A parabolic quantum dot with Dresselhaus coupling in a magnetic field

An electron in the continuum plane has H = ½π² + 1.125r² + 1.25(σ_xπ_x − σ_yπ_y) + ½σ_z, with π = p + 2(−y, x) for a field B = 4, Pauli matrices σ and ħ = m = e = 1. Enclose E, the lowest level with J = L_z − σ_z/2 = −3/2.

Bounds, including intermediate ones, are rounded outwards (lower ones down, upper ones up). Relative gaps and percentages come from the printed numbers.

The Fock–Darwin frequencies are Ω = √(2.25 + 4) = 2.5 and Ω ± B/2 = 4.5 and 0.5. With n₊ and n₋ circular quanta, L_z = n₊ − n₋ and the energy is 2.5 + 4.5n₊ + ½n₋ + ½σ_z. The coupling raises n₊ while turning ↓ to ↑, with the squared element (1.25·4.5)²(n₊ + 1)/2.5 = (405/32)(n₊ + 1), and raises n₋ while turning ↑ to ↓, with (5/32)(n₋ + 1). The sector is a chain with energies aᵢ and bonds bᵢ from i to i + 1:
i | n₊, n₋, spin | aᵢ | bᵢ²
0 | 0, 1, ↑ | 3.5 | 0.3125
1 | 0, 2, ↓ | 3 | 405/32
2 | 1, 2, ↑ | 8.5 | 0.46875
3 | 1, 3, ↓ | 8 | 25.3125
4 | 2, 3, ↑ | 13.5 | 0.625
5 | 2, 4, ↓ | 13 | 37.96875
6 | 3, 4, ↑ | 18.5 | 0.78125
7 | 3, 5, ↓ | 18 | 50.625

Read as a gauge field, the coupling costs 1.5625, and the diamagnetic inequality gives H ≥ 1.5 − 1.5625 − 0.5 = −0.5625. Completing a square on each mode instead leaves 2.5 − 0.5 − 2.8125 for ↓ and 2.5 + 0.5 − 0.3125 for ↑, so H ≥ −0.8125.

Cutting the chain gives upper bounds. For lower bounds, Cauchy–Schwarz trades each bond b of the tail for shifts −w and −b²/w of its two sites. If the tail then stays above ε, there are at most as many levels below ε as negative pivots dᵢ = aᵢ − ε − bᵢ²/dᵢ₊₁.

Keep 3 sites, with w alternating between 0.11 and 2.6 from b₂ on. Site 3 becomes 8 − 2.6 − 0.46875/0.11 ≥ 1.138, and site 4 becomes 13.5 − 0.11 − 25.3125/2.6 ≥ 3.654. Every two sites these rise by 3.6 and 0.13. At ε = 1.126:
  d₂ = 7.374 − 0.11 ≈ 7.264
  d₁ = 1.874 − (405/32)/7.264 ≈ 0.131675
  d₀ = 2.374 − 0.3125/0.131675 ≈ 0.00073
With no negative pivots, E ≥ 1.126. The plain cut at ε = 1.147 has
  d₂ = 7.353
  d₁ = 1.853 − (405/32)/7.353 ≈ 0.13176
  d₀ = 2.353 − 0.3125/0.13176 ≈ −0.019
With one negative pivot, E ≤ 1.147.

Keep 6 sites, with w alternating between 2.6 and 0.055 from b₅ on. Site 6 becomes 18.5 − 0.055 − 37.96875/2.6 ≥ 3.8416346, and site 7 becomes 18 − 2.6 − 0.78125/0.055 ≥ 1.1954545. Every two sites these rise by 0.13 and 2.2. At ε = 1.1283683:
  d₅ = 11.8716317 − 2.6 ≈ 9.2716317
  d₄ = 12.3716317 − 0.625/9.2716317 ≈ 12.304221775
  d₃ = 6.8716317 − 25.3125/12.304221775 ≈ 4.814410978
  d₂ = 7.3716317 − 0.46875/4.814410978 ≈ 7.2742677645
  d₁ = 1.8716317 − (405/32)/7.2742677645 ≈ 0.1317658592
  d₀ = 2.3716317 − 0.3125/0.1317658592 ≈ 0.00000067
With no negative pivots, E ≥ 1.1283683. The plain cut at ε = 1.1283775 has
  d₅ = 11.8716225
  d₄ = 12.3716225 − 0.625/11.8716225 ≈ 12.318975947
  d₃ = 6.8716225 − 25.3125/12.318975947 ≈ 4.816865667
  d₂ = 7.3716225 − 0.46875/4.816865667 ≈ 7.2743081814
  d₁ = 1.8716225 − (405/32)/7.2743081814 ≈ 0.1317663261
  d₀ = 2.3716225 − 0.3125/0.1317663261 ≈ −0.00000012
With one negative pivot, E ≤ 1.1283775.

In exact arithmetic, with gaps relative to the oscillator energy 2.5:
sites | first w | lower | upper | relative gap | seconds
1 | 3.2 | 0.2 | 3.6 | 1.4 | 0.02
2 | 2.6 | 0.3 | 2.7 | 0.96 | 0.04
3 | 0.11 | 1.126 | 1.147 | 0.0084 | 0.03
4 | 2.6 | 1.1260 | 1.1338 | 0.0031 | 0.04
5 | 0.069 | 1.128367 | 1.128410 | 1.7e-5 | 0.04
6 | 2.6 | 1.1283683 | 1.1283775 | 3.7e-6 | 0.04
8 | 2.6 | 1.1283700928 | 1.1283700973 | 1.8e-9 | 0.04

The eigenstate's weights on sites 0 to 5 are about 0.0427, 0.7690, 0.1839, 0.0037, 6.2e-4 and 4.1e-6 (uncertified). They give ⟨σ_z⟩ ≈ −0.545. Second-order perturbation theory from site 1 gives 3 − 0.3125/0.5 − (405/32)/5.5 ≈ 0.074, which is below the best lower bound by 42% of 2.5.

The lowest level at six values of J:
J | without the coupling | lower | upper
3/2 | 6.5 | 3.50845 | 3.50846
1/2 | 2 | 0.24697 | 0.24698
−1/2 | 2.5 | 0.68627 | 0.68628
−3/2 | 3 | 1.12837 | 1.12838
−5/2 | 3.5 | 1.57288 | 1.57289
−7/2 | 4 | 2.01955 | 2.01956
Of these, J = 1/2 is the lowest.